The Neumann gap of a decomino

A · B C D
E F G H ·
I J · · ·

With ∂ψ/∂n = 0 on the boundary of these 10 unit squares, the continuum −∇² has λ₁ = 0. Bound λ₂. How good are the upper bounds from its area and moments?

Bounds are rounded outwards (lower ones down, upper ones up). Widths and ratios come from the printed bounds.

Let m be the mean of ψ on a square. Over adjacent pairs, Σ(m − m′)² ≤ ∫|∇ψ|², and the variance within the squares is at most ∫|∇ψ|²/π². Adding the variances between and within them gives 1/λ₂ ≤ 1/a + 1/π², where a is the gap of the squares' graph Laplacian.

Dropping CH and IJ leaves a tree. Join every pair of squares by its path. By Cauchy–Schwarz, 10/a is at most the largest total length of the paths through one link.

link | smaller side | sizes | each side's summed distances to it | total length
FG | AEFIJ | 5, 5 | 6, 7 | 5×5 + 5×6 + 5×7 = 90
BG | BCD | 3, 7 | 3, 12 | 3×7 + 7×3 + 3×12 = 78
EF | AEI | 3, 7 | 2, 13 | 3×7 + 7×2 + 3×13 = 74
BC | CD | 2, 8 | 1, 19 | 2×8 + 8×1 + 2×19 = 62
CD | D | 1, 9 | 0, 27 | 9 + 27 = 36
AE | A | 1, 9 | 0, 21 | 9 + 21 = 30
EI | I | 1, 9 | 0, 21 | 9 + 21 = 30
FJ | J | 1, 9 | 0, 17 | 9 + 17 = 26
GH | H | 1, 9 | 0, 17 | 9 + 17 = 26

So a ≥ 1/9 and λ₂ ≥ 0.109. The full Laplacian has the diagonal (1, 2, 3, 1, 3, 3, 3, 2, 2, 2). With 0.202 taken off it, the pivots are 0.798, 1.80, 2.24, 0.352, 1.54, 2.15, 1.46, −0.881, 1.01, 0.0033. Only H's is negative, so a > 0.202 and λ₂ ≥ 0.197. From above, try a bilinear ψ with these corner values:

−19 −19  11  14  20  22
−18 −15   3  12  18  22
−16 −13  −5  11  15   ·
−15 −13 −12   ·   ·   ·

Summed from A to J, ∫|∇ψ|² = (60 + 402 + 240 + 64 + 78 + 1168 + 1108 + 178 + 40 + 244)/6 = 597, ∫ψ² = (11370 + 3792 + 9336 + 15160 + 8688 + 2584 + 1534 + 7144 + 7330 + 4270)/36 = 1978 and ∫ψ = 0. Without its mean, ψ gives λ₂ ≤ 0.302. On triangles of diameter h, Crouzeix–Raviart elements with Liu's correction, and conforming linear ones, give these lower and upper bounds:

h | edges | lower | upper | width/upper | time
1 | 69 | 0.228 | 0.308 | 26% | 9 ms
1/2 | 258 | 0.248 | 0.280 | 11% | 20 ms
1/4 | 996 | 0.257 | 0.270 | 4.8% | 30 ms
1/8 | 3912 | 0.2611 | 0.2660 | 1.8% | 0.2 s (also bounding λ₃ to λ₆)

From the picture's lower left corner, the centroid is (21/10, 17/10), the variances of x and y are 577/300 and 193/300, and their covariance is 12/25. So 3x + y, less its mean, gives λ₂ ≤ 0.480, which is 1.8 times the table's 0.2660. The disc of equal area (Szegő–Weinberger) gives 1.8412²π/10 ≤ 1.07, or 4.0 times.